When does a star of 1 + 10 relativistic bosons with masses 1 and 10 collapse?

In the 3D continuum, H = Σ √(pᵢ² + mᵢ²) − GΣ mᵢmⱼ/rᵢⱼ, with ħ = c = 1. The bosons are 1 of mass 1 (A) and 10 of mass 10 (B). Bound G*, the coupling beyond which H has no lower bound.

Final and intermediate bounds are rounded outwards (lower ones down, upper ones up), with each t rounded up. Gaps come from the printed bounds.

1. Sharing out the pairs. By Kato's inequality, √(p² + m²) ≥ |p| ≥ 2/(πr) about any point. Split each pair's attraction between its two ends, and call a particle's total its load. Then H ≥ 0 if G times every load is at most 2/π. In units of G, the strengths total 4500 for BB and 100 for AB.
Split evenly, each A carries (0.5·100) = 50 and B carries (4500 + 0.5·100)/10 = 455. So G* ≥ 2/(π·455) ≥ 0.001399.
If A takes all of AB, each A carries 100 and B carries (4500)/10 = 450. So G* ≥ 2/(π·450) ≥ 0.001414.

2. A collapsing state. √(p² + m²) ≤ |p| + m, and e^(−ar) has ⟨|p|⟩ = 8a/(3π). Clouds from e^(−ar) and e^(−br) have ⟨1/r₁₂⟩ = ab(a² + 3ab + b²)/(a + b)³, which is 5a/8 at a = b. Put A in a state so wide that only its rest mass counts and B in e^(−λr). The kinetic energy is at most the rest mass plus 80λ/(3π). The attraction is Gλ times 4500·5·1/8 = 2812.5. If that wins, ⟨H⟩ → −∞ as λ grows, so G* ≤ 80/(3π·2812.5) ≤ 0.003019.

Result: 0.001414 ≤ G* ≤ 0.003019. Relative to the upper bound, 0.003019, the gaps are 53.7% (even split) and 53.2% (tuned split).

Below collapse, use √(p² + m²) ≥ t|p| + m√(1 − t²) with t ≥ πG·load/2, so that t|p| cancels each load. From above, ⟨√(p² + m²)⟩ ≤ √(⟨p²⟩ + m²). At G = 0.001, t = 0.158, 0.707 puts the lowest energy above √(1 − 0.158²) + 100·√(1 − 0.707²) ≥ 71.70. Step 2's state at λ = 2.9 puts it below 1 + 10·√(2.9² + 10²) − 0.001·2.9·2812.5 ≤ 96.97, against the rest mass 101.

Second case. The bosons are 1 of mass 3 (A) and 10 of mass 4 (B).

1. Sharing out the pairs. In units of G, the strengths total 720 for BB and 120 for AB.
Split evenly, each A carries (0.5·120) = 60 and B carries (720 + 0.5·120)/10 = 78. So G* ≥ 2/(π·78) ≥ 0.00816.
If A takes 0.64 of AB, each A carries (0.64·120) = 76.8 and B carries (720 + 0.36·120)/10 = 76.32. So G* ≥ 2/(π·76.8) ≥ 0.00828.

2. A collapsing state. Put A in e^(−3λr) and B in e^(−4λr). The kinetic energy is at most the rest mass plus 344λ/(3π). The attraction is Gλ times 720·5·4/8 + 120·3·4·(3² + 3·3·4 + 4²)/7³ ≥ 2056.0. If that wins, ⟨H⟩ → −∞ as λ grows, so G* ≤ 344/(3π·2056.0) ≤ 0.01776.

Result: 0.00828 ≤ G* ≤ 0.01776. Relative to the upper bound, 0.01776, the gaps are 54.1% (even split) and 53.4% (tuned split).

At G = 0.006, t = 0.724, 0.720 puts the lowest energy above 3·√(1 − 0.724²) + 40·√(1 − 0.720²) ≥ 29.82. Step 2's state at λ = 0.3 puts it below √(0.9² + 3²) + 10·√(1.2² + 4²) − 0.006·0.3·2056.0 ≤ 41.20, against the rest mass 43.

Third case. The bosons are 1 of mass 3 (A) and 10 of mass 10 (B).

1. Sharing out the pairs. In units of G, the strengths total 4500 for BB and 300 for AB.
Split evenly, each A carries (0.5·300) = 150 and B carries (4500 + 0.5·300)/10 = 465. So G* ≥ 2/(π·465) ≥ 0.001369.
If A takes all of AB, each A carries 300 and B carries (4500)/10 = 450. So G* ≥ 2/(π·450) ≥ 0.001414.

2. A collapsing state. Put A in a state so wide that only its rest mass counts and B in e^(−λr). The kinetic energy is at most the rest mass plus 80λ/(3π). The attraction is Gλ times 4500·5·1/8 = 2812.5. If that wins, ⟨H⟩ → −∞ as λ grows, so G* ≤ 80/(3π·2812.5) ≤ 0.003019.

Result: 0.001414 ≤ G* ≤ 0.003019. Relative to the upper bound, 0.003019, the gaps are 54.7% (even split) and 53.2% (tuned split).

At G = 0.001, t = 0.472, 0.707 puts the lowest energy above 3·√(1 − 0.472²) + 100·√(1 − 0.707²) ≥ 73.36. Step 2's state at λ = 2.9 puts it below 3 + 10·√(2.9² + 10²) − 0.001·2.9·2812.5 ≤ 98.97, against the rest mass 103.